Proving the ground-state spin of a seven-site cluster with 11 bonds as the repulsion varies

The seven sites have one orbital each, and the 11 bonds are 1–2–3–4–5, 6–7, 1–4, 1–5, 2–4, 2–5, 3–5 and 3–6. The Hamiltonian is H = −Σ tᵢⱼhᵢⱼ + U Σ nᵢ↑nᵢ↓, where hᵢⱼ = Σσ (c†ᵢσ cⱼσ + h.c.) hops along a bond. The hopping tᵢⱼ is 2 on 1–2, 1–4 and 1–5, and 1 on the other bonds.

E(S) is the finite model's lowest energy with eight electrons and total spin S. Which spin is lowest at each point of 12 ≤ U ≤ 24?

Lower bounds are rounded down, intervals where the spin is proved are rounded inwards, and those that contain a crossing outwards. Percentages come from the printed intervals.

The one-electron levels are −5.016, −1.346, 0, 1 (twice), 1.311 and 3.051, so eight free electrons leave an open shell, with two in the two orbitals at 1. Values on a grid prove nothing in between, but each E is a minimum of functions linear in U, and so is concave. It therefore lies above the chord through any two lower bounds, between their points, and below the straight line ⟨H(U)⟩ of any one trial state, whose slope is that state's number of doubly occupied sites. The lower bounds below come from verified Cholesky factorizations (the numbers of multiplets are 588 for S = 1 and 140 for S = 2; 0.8 s in all), and the lines from the lowest state at each point, rounded upwards.

U | E(1) ≥ | line above E(1) | E(2) ≥ | line above E(2) | other spins ≥
12 | 6.2506 | −6.9149 + 1.0972U | 6.4340 | −6.2897 + 1.0604U | 6.6351
18 | 12.6225 | −6.0749 + 1.0388U | 12.6502 | −5.7356 + 1.0215U | 12.9219
20 | 14.6907 | −5.9075 + 1.03U | 14.6881 | −5.6458 + 1.0167U | 14.9714
24 | 18.7846 | −5.6464 + 1.018U | 18.7423 | −5.5218 + 1.0111U | 18.9838

The lines above E(1) from U = 12 and 18 meet at U ≈ 14.38356, at a height of 8.8667. The nearest rival chord, under E(2), is at 8.9034 there and clears both ends too, so S = 1 on that whole interval. Between U = 18 and 20, the chord under E(2) minus the line −6.0749 + 1.0388U above E(1) goes from 0.0267 to −0.0130, which gives S = 1 from 18 up to 19.345. Between U = 20 and 18, the chord under E(1) minus the line −5.6458 + 1.0167U above E(2) goes from 0.0025 to −0.0323, which gives S = 2 from 20 down to 19.86. The points were chosen one at a time, each near the middle of a long stretch that was still open. Using every interval's chords and the lines from its two ends, they decide this much:

point added | proved | share of the range left open
12 and 24 | S = 1 on (12, 14.55); S = 2 on (22.81, 24) | 69%
20 | S = 1 on (12, 14.78); S = 2 on (19.94, 24) | 43%
18 | S = 1 on (12, 19.6); S = 2 on (19.86, 24) | 2.2%

The triplet and the quintet cross somewhere in 19.60 ≤ U ≤ 19.86. At U = 20 their lines' slopes are 1.03 and 1.0167, so raising U favours the quintet.